Consistent marginals for the spin-½ Heisenberg J₁–J₂ chain with a field along x

Each site n ∈ ℤ has a spin Sₙ of length ½ (ħ = 1), and

H = Σₙ [Sₙ·Sₙ₊₁ − Sₙ·Sₙ₊₂ − Sˣₙ].

Bound the ground-state energy per site, e, by requiring a cluster's density matrix to look translation invariant.

Gaps and percentages come from the printed, rounded numbers, unless stated otherwise.

On S₁…S₄, sharing each term equally among its copies gives

K = (1/3) (S₁·S₂ + S₂·S₃ + S₃·S₄) − (1/2) (S₁·S₃ + S₂·S₄) − (1/4) (Sˣ₁ + Sˣ₂ + Sˣ₃ + Sˣ₄),

whose translates add up to H. The lowest of the 16 levels of K is −(4 + √29)/12 ≈ −0.7821. So e ≥ −0.7821 (bounds are verified and rounded outwards). Averaged over translations, the true state has the same reduced density matrix (marginal) on S₁S₂S₃ and S₂S₃S₄, and minimizing ⟨K⟩ under that condition raises the bound to −0.7513. To see what matters, each row below requires one more operator to have the same mean on all its copies in the cluster. Each was picked for its gain and simplicity, from up to 13 tried at that step.

operator | copies' means in the previous optimal density matrix | e ≥ | part of the full gain so far | lost if only this row is dropped (from unrounded values)
Sˣₙ | 0.34, 0.16, 0.16, 0.34 | −0.7662 | 52% | 4%
SᶻₙSᶻₙ₊₁ | −0.174, −0.143, −0.174 | −0.7626 | 63% | under 0.1%
SˣₙSˣₙ₊₁ | −0.100, −0.105, −0.100 | −0.7614 | 67% | 36%
Sₙ·Sₙ₊₁ | −0.403, −0.390, −0.403 | −0.7514 | 99.7% | 33%

The multipliers of these conditions add terms that cancel between translates. Rounded, they give the certificate

K′ = −0.185 S₁·S₂ + 1.37 S₂·S₃ − 0.185 S₃·S₄ − 0.5 S₁·S₃ − 0.5 S₂·S₄ − 0.235 Sˣ₁ − 0.265 Sˣ₂ − 0.265 Sˣ₃ − 0.235 Sˣ₄ + 1.295 Sˣ₁Sˣ₂ − 2.59 Sˣ₂Sˣ₃ + 1.295 Sˣ₃Sˣ₄.

The multiplier of SᶻₙSᶻₙ₊₁ rounds to zero. The lowest of the 16 levels of K′ is −0.75254. So e ≥ −0.7526. The last row's −0.7514 uses the multipliers before rounding, and the full −0.7513 uses all the conditions, in separate certificates.

Matrix-product states of bond dimension χ give e ≤ −0.695 (χ = 2), −0.708 (χ = 4), −0.709 (χ = 8) and −0.710 (χ = 16 to 32). The best product state found has −0.6250, so the correlation energy is about 0.0850. The table's three lower bounds impose no condition, equal means for the terms of H, and equal marginals. The gap from the third to −0.710 is given relative to the correlation energy.

cluster | states | no condition | terms of H | marginals | gap | time
S₁S₂S₃ | 8 | −11/12 | −5/6 | −5/6 | 145% | 0.3 s
S₁…S₄ | 16 | −0.7821 | −0.763 | −0.7513 | 49% | 0.02 s
S₁…S₅ | 32 | −0.802 | −0.756 | −0.748 | 45% | 0.03 s
S₁…S₆ | 64 | −0.773 | −0.744 | −0.742 | 38% | 0.09 s
S₁…S₇ | 128 | −0.757 | −0.730 | −0.727 | 20% | 3 s

Hence −0.727 ≤ e ≤ −0.710. The lower bound comes from the marginals on S₁…S₇, by a separate certificate that is not printed. On S₁…S₇, operators outside H close 15% of the gap left at −0.730.

uncertified mean | optimum on 4 spins | on 7 | trial state
Sₙ·Sₙ₊₁ | −0.312 | −0.369 | −0.332
Sₙ·Sₙ₊₂ | 0.240 | 0.230 | 0.225
Sˣₙ | 0.199 | 0.128 | 0.153
SᶻₙSᶻₙ₊₁ | −0.139 | −0.146 | −0.140
SˣₙSˣₙ₊₁ | −0.034 | −0.076 | −0.057

The optimum has entropy 0.73 bits on S₁…S₄ but 1.11 on S₁S₂S₃, a drop that no translation-invariant state can have. On S₁…S₇ the drop is 0.35 bits.

With coefficient g on O = Sˣₙ, equal marginals within S₁…S₆ and freshly optimized trial states with χ ≤ 16 give:

g | e ≥ | e ≤ | product state | gap | ⟨O⟩ at the optimum | in the trial state
−0.25 | −0.694 | −0.649 | −0.508 | 32% | 0.000 | 0.022
−0.5 | −0.694 | −0.659 | −0.531 | 27% | 0.000 | 0.056
−1 | −0.742 | −0.710 | −0.6250 | 38% | 0.167 | 0.153
−1.5 | −0.834 | −0.816 | −0.781 | 51% | 0.299 | 0.280
−2 | −1.000001 | −0.999999 | −1.000000 | too little correlation energy | 0.381 | 0.500